11 repelling beads joined by 10 springs into a tree

Classical beads a to k move in three dimensions. Each of the springs ab, bc, bj, bk, cd, cg, de, df, gh, gi has the energy r²/2, and each of the 55 pairs of beads adds 1/r³, r being their distance. Springs can cross. Enclose the lowest energy E₀.

Bounds are rounded outwards (lower ones down, upper ones up), the best c down, and energies in other dimensions up. Unless stated otherwise, gaps come from the printed bounds.

For any w > 0, 1/r³ ≥ m(w) − wr²/2 with m = (5/2)(w/3)^(3/5), and equality at w = 3/r⁵. Giving each pair a weight w leaves Σ m(w) plus a quadratic form in the positions, with the matrix Ω = L − L(w), where L is the springs' graph Laplacian and L(w) that of the weights. So Ω ⪰ 0 proves E₀ ≥ Σ m(w).

Equal weights. The degrees are 1, 4, 3, 3, 1, 1, 3, 1, 1, 1, 1, and det(λ − L) = λ(λ − 1)⁴(λ² − 4λ + 1)(λ⁴ − 12λ³ + 46λ² − 58λ + 11). Its lowest nonzero root, 0.2287, must cover the eigenvalue 11w of L(w), so w = 0.02079 (rounded down) and E₀ ≥ 6.96.

Paths. There are 10, 15, 14, 16 pairs at graph distances D = 1, 2, 3, 4. Try w = c/D⁵. By Cauchy–Schwarz a pair's r² is at most D times the sum of r² along a shortest path, so it loads each spring there by c/D⁴, shared equally among such paths. The loads, divided by c, are
bc: 1 + 5/16 + 10/81 + 12/256 = 1.4828
cd cg: 1 + 4/16 + 9/81 + 10/256 = 1.4002
ab bj bk: 1 + 3/16 + 2/81 + 4/256 = 1.2278
de df gh gi: 1 + 2/16 + 2/81 + 5/256 = 1.1692
Loads up to 1 keep Ω ⪰ 0, so c ≈ 0.6744. The unrounded c gives m ≈ 1.0210, 0.1276, 0.0378, 0.0160 and E₀ ≥ 12.90. Testing Ω directly allows c = 0.7776, for 14.06.

Free weights. E is convex in the Gram matrix of the beads, so its minimum in 10 dimensions is easy to find, and its unrounded distances give the best w, here rounded down.
pairs | D | r | w | m | r in 3D
ab bj bk | 1 | 1.336 | 0.703 | 1.0467 | 1.34
bc | 1 | 1.434 | 0.495 | 0.8481 | 1.44
cd cg | 1 | 1.393 | 0.571 | 0.9240 | 1.40
de df gh gi | 1 | 1.308 | 0.782 | 1.1158 | 1.31
ac cj ck | 2 | 2.342 | 0.0425 | 0.1944 | 2.33–2.38
aj ak jk | 2 | 2.091 | 0.0749 | 0.2731 | 2.03–2.09
bd bg | 2 | 2.475 | 0.0323 | 0.1649 | 2.50
ce cf ch ci | 2 | 2.418 | 0.0362 | 0.1766 | 2.43
dg | 2 | 2.359 | 0.041 | 0.1903 | 2.33
ef hi | 2 | 2.089 | 0.0753 | 0.2740 | 2.08
ad ag dj dk gj gk | 3 | 3.225 | 0.00859 | 0.0745 | 2.91–3.63
be bf bh bi | 3 | 3.353 | 0.00707 | 0.0663 | 3.37–3.40
dh di eg fg | 3 | 3.227 | 0.00857 | 0.0744 | 3.18–3.20
ae af ah ai ej ek fj fk hj hk ij ik | 4 | 4.001 | 0.00292 | 0.0390 | 3.44–4.63
eh ei fh fi | 4 | 3.972 | 0.00303 | 0.0399 | 3.61–4.19
Ω has the diagonal 0.076, 1.303, 1.091, 0.749, 0.076, 0.076, 0.749, 0.076, 0.076, 0.076, 0.076, and exact elimination finds only the positive pivots 0.08, 0.140, 0.248, 0.414, 0.001, 0.001, 0.02, 0.0004, 0.0002, 0.0005. So E₀ ≥ 15.113. Weights of 14 digits (0.01 s) give 15.120, and with the best of 150 descents in 3D,
15.120 ≤ E₀ ≤ 15.153.

Relative to the upper bound, the gap is 54% with equal weights, 15% with paths, 7.2% with the best c and 0.22% with free weights. The relaxed optimum spans 6 dimensions (numerically), with Σx² = 20.5, 16.4, 2.19, 2.19, 2.18, 2.18 along its principal axes. The trial has Σx² = 21.6, 18.0, 6.52. Of the gap, from unrounded values, 1.2% is the quadratic form Ω, and the tangents lose 98.8%, led by the rows of ae (51.8%), ad (34.2%) and eh (7.9%). The best energies found in 1D (34.142) and in 2D (15.461) obey the same bound.